E⊗e Jahn–Teller model with spin–orbit splitting: which of two sectors lies lower

A doublet (σz = ±1, σ₊ = σ₋† = |↑⟩⟨↓|) couples to the two circular components a and b of an untruncated vibration. In units of a's quantum,
H = a†a + b†b + 0.25σz + 0.8(aσ₊ + a†σ₋) + 0.8(b†σ₊ + bσ₋).
E₁ is the lowest energy among the states that H connects to |0,0,↑⟩ (no quanta in a, none in b), and E₂ the same for |0,1,↓⟩. Enclose E₂ − E₁.

Bounds are rounded outwards (lower ones down, upper ones up), and pivots are rounded down. Gaps come from the printed numbers.

First sector. bσ₋ annihilates |0,0,↑⟩, and a†σ₋ and b†σ₊ alternately generate |0,0,↑⟩, |1,0,↓⟩, |1,1,↑⟩, |2,1,↓⟩, |2,2,↑⟩, …. In this chain d(n) = ⟨n|H|n⟩ and β(n) = ⟨n−1|H|n⟩², counting sites from 0.
|j,j,↑⟩: d(2j) = j + j + 0.25 = 2j + 0.25, β(2j) = 0.64j.
|j+1,j,↓⟩: d(2j+1) = (j+1) + j − 0.25 = 2j + 0.75, β(2j+1) = 0.64(j+1).
Thus d = 0.25, 0.75, 2.25, 2.75, 4.25, 4.75, 6.25, 6.75, … and β = 0, 0.64, 0.64, 1.28, 1.28, 1.92, 1.92, 2.56, ….

Second sector. aσ₊ annihilates |0,1,↓⟩, and b†σ₊ and a†σ₋ alternately generate |0,1,↓⟩, |0,2,↑⟩, |1,2,↓⟩, |1,3,↑⟩, |2,3,↓⟩, ….
|j,j+1,↓⟩: d(2j) = j + (j+1) − 0.25 = 2j + 0.75, β(2j) = 0.64j.
|j,j+2,↑⟩: d(2j+1) = j + (j+2) + 0.25 = 2j + 2.25, β(2j+1) = 0.64(j+2).
Thus d = 0.75, 2.25, 2.75, 4.25, 4.75, 6.25, 6.75, 8.25, … and β = 0, 1.28, 0.64, 1.92, 1.28, 2.56, 1.92, 3.2, ….

In the first sector, ψ = (10, −9, 3, −1) has Σψ² = 191 and Σdψ² = 25 + 60.75 + 20.25 + 2.75 = 108.75, and the links subtract 2(90√0.64 + 27√0.64 + 3√1.28) ≥ 193.98, so ⟨H⟩ ≤ (108.75 − 193.98)/191 ≤ −0.446. For any weight q > 0, a link can lower the energy by at most qψ(n)² + (β/q)ψ(n−1)², by a completed square. So H ≥ diag R, with R(n) = d(n) − q(n) − β(n+1)/q(n+1) and q(0) = 0. In the second sector, q(2j) = 1.6j and q(2j+1) = 1.25(j+2) give
R(2j) = 2j + 0.75 − 1.6j − 0.512 = 0.4j + 0.238,
R(2j+1) = 2j + 2.25 − 1.25(j+2) − 0.4 = 0.75j − 0.65.
Beyond site 3, R(n) ≥ R(5) = 0.85 ≥ x = 0.069, so there the pivots of H − x, eliminated inwards by p(n) = d(n) − x − β(n+1)/p(n+1), are at least q(n). From q(4) = 3.2, rounding down:
p(3): 4.181 − 1.28/3.2 → 3.781
p(2): 2.681 − 1.92/3.781 → 2.173
p(1): 2.181 − 0.64/2.173 → 1.886
p(0): 0.681 − 1.28/1.886 → 0.002
All are positive, so E₂ ≥ 0.069 > −0.446 ≥ E₁.

Conversely, for E₂, ψ = (20, −12, 4, −1) has Σψ² = 561 and Σdψ² = 300 + 324 + 44 + 4.25 = 672.25, and the links subtract 2(240√1.28 + 48√0.64 + 4√1.92) ≥ 630.94, so ⟨H⟩ ≤ (672.25 − 630.94)/561 ≤ 0.074. For E₁, q(2j) = 1.25j and q(2j+1) = 1.25(j+1) give
R(2j) = 2j + 0.25 − 1.25j − 0.512 = 0.75j − 0.262,
R(2j+1) = 2j + 0.75 − 1.25(j+1) − 0.512 = 0.75j − 1.012.
Beyond site 3, R(n) ≥ R(5) = 0.488 ≥ x = −0.452, and from q(4) = 2.5:
p(3): 3.202 − 1.28/2.5 → 2.69
p(2): 2.702 − 1.28/2.69 → 2.226
p(1): 1.202 − 0.64/2.226 → 0.914
p(0): 0.702 − 0.64/0.914 → 0.001
Hence 0.515 ≤ E₂ − E₁ ≤ 0.074 + 0.452 = 0.526.

With more digits, and the two gaps' sum relative to the splitting of about 0.520:
last site kept | E₁ | E₂ | both gaps/splitting | decided | time
1 | [−0.56, −0.33] | [0.04, 0.15] | 0.65 | yes | 5 ms
2 | [−0.453, −0.429] | [0.070, 0.086] | 0.077 | yes | 6 ms
3 | [−0.4509, −0.4469] | [0.0707, 0.0725] | 0.011 | yes | 6 ms
4 | [−0.44909, −0.44882] | [0.07118, 0.07133] | 8.1e-4 | yes | 5 ms
5 | [−0.449028, −0.449005] | [0.0712038, 0.0712127] | 6.1e-5 | yes | 6 ms
So 0.520208 ≤ E₂ − E₁ ≤ 0.520241 from the last row, against 0.5 without the coupling. The last row's upper states have ⟨a†a⟩ ≈ 0.475, ⟨b†b⟩ ≈ 0.0600 and ⟨σz⟩ ≈ 0.170, against ⟨a†a⟩ ≈ 0.0392, ⟨b†b⟩ ≈ 1.30 and ⟨σz⟩ ≈ −0.482 (uncertified).

With the couplings scaled by λ:
λ | E₂ − E₁
0.25 | [0.520, 0.521]
0.5 | [0.543, 0.544]
0.75 | [0.542, 0.543]
1 | [0.520, 0.521]
1.25 | [0.485, 0.486]
1.5 | [0.442, 0.443]
2 | [0.350, 0.351]